Anticommutation bounds for the Kitaev–Γ model on a pair of 6-rings joined through a linking site

With Pauli matrices X, Y, Z on 13 sites, H is the sum of
3XᵢXⱼ − YᵢZⱼ − ZᵢYⱼ on i–j = 1–6, 2–3, 7–8, 11–12
3YᵢYⱼ − XᵢZⱼ − ZᵢXⱼ on i–j = 1–2, 4–5, 7–13, 8–9, 10–11
3ZᵢZⱼ − XᵢYⱼ − YᵢXⱼ on i–j = 1–13, 3–4, 5–6, 7–12, 9–10
Bound its lowest eigenvalue E₀.

Bounds, including those on the stars' eigenvalues, are rounded outwards (lower ones down, upper ones up). Percentages come from the printed bounds.

The 42 terms alone give E₀ ≥ −14×3 − 28×1 = −70. If strings P anticommute in pairs, (Σ cP)² = Σ c². Split H into such groups, and add up their minima:
  3X₁X₆ + 3Y₁Y₂ + 3Z₁Z₁₃ ≥ −√27
  −Y₁Z₆ − Z₁X₂ − X₁Y₁₃ ≥ −√3
  −Z₁Y₆ − X₁Z₂ − Y₁X₁₃ ≥ −√3
  3X₂X₃ + 3Z₃Z₄ ≥ −√18
  −Y₂Z₃ − Y₃X₄ ≥ −√2
  −Z₂Y₃ − X₃Y₄ ≥ −√2
  3X₇X₈ + 3Y₇Y₁₃ + 3Z₇Z₁₂ ≥ −√27
  −Y₇Z₈ − Z₇X₁₃ − X₇Y₁₂ ≥ −√3
  −Z₇Y₈ − X₇Z₁₃ − Y₇X₁₂ ≥ −√3
  3X₁₁X₁₂ + 3Y₁₀Y₁₁ ≥ −√18
  −Y₁₁Z₁₂ − X₁₀Z₁₁ ≥ −√2
  −Z₁₁Y₁₂ − Z₁₀X₁₁ ≥ −√2
  3Y₄Y₅ + 3Z₅Z₆ ≥ −√18
  −X₄Z₅ − X₅Y₆ ≥ −√2
  −Z₄X₅ − Y₅X₆ ≥ −√2
  3Y₈Y₉ + 3Z₉Z₁₀ ≥ −√18
  −X₈Z₉ − X₉Y₁₀ ≥ −√2
  −Z₈X₉ − Y₉X₁₀ ≥ −√2
So E₀ ≥ −2×√27 − 4×√3 − 4×√18 − 8×√2 ≥ −45.605.

Or split H into stars, each with half of each of one site's bonds. Their lowest eigenvalues are at least −3.062 for {1,7} and −2.373 for {2…6,8…13}, so E₀ ≥ −32.227.

From above, take a stabilizer state with Y₇Z₈ = Z₁₀X₁₁ = X₁Y₁₃ = X₃Y₄ = Y₅X₆ = Y₇X₁₂ = +1 and X₁X₆ = X₂X₃ = X₁₁X₁₂ = Y₄Y₅ = Y₇Y₁₃ = Z₉Z₁₀ = −1. The other 30 terms average 0, as each anticommutes with one of these (Y₁Z₆ with X₁Y₁₃, Z₁Y₆ with X₁Y₁₃, Y₂Z₃ with X₃Y₄, Z₂Y₃ with X₃Y₄, X₇X₈ with Y₇Y₁₃, Z₇Y₈ with Y₇Y₁₃, Y₁₁Z₁₂ with Z₁₀X₁₁, Z₁₁Y₁₂ with Z₁₀X₁₁, …). So E₀ ≤ −6×3 − 6×1 = −24.

A Lanczos vector on 8192 states certifies E₀ ≤ −28.89276. Relative to that upper bound, the groups are 58% off, the stars 12% and the stabilizer state 17%. A moment bound minimizes ⟨H⟩ requiring only ⟨O†O⟩ ≥ 0, for O in the span of 1 and:
  the 39 single Paulis (702 moments after symmetry, 0.2 s): E₀ ≥ −67.857, 135% off
  the 42 terms, knowing only which anticommute (Lovász): E₀ ≥ −45.605, 58% off
  the terms, with their true products (759 moments, 0.2 s): E₀ ≥ −31.352, 8.5% off

Uncertified means of each type of term:
term | Lovász | last relaxation | a ground state
XX | −0.642 | −0.656 | −0.679
YZ | 0.642 | 0.438 | 0.258
ZY | 0.642 | −0.142 | −0.067
YY | −0.655 | −0.640 | −0.552
XZ | 0.655 | 0.165 | 0.190
ZX | 0.655 | 0.147 | 0.153
ZZ | −0.655 | −0.640 | −0.552
XY | 0.655 | 0.058 | 0.150
YX | 0.655 | 0.254 | 0.193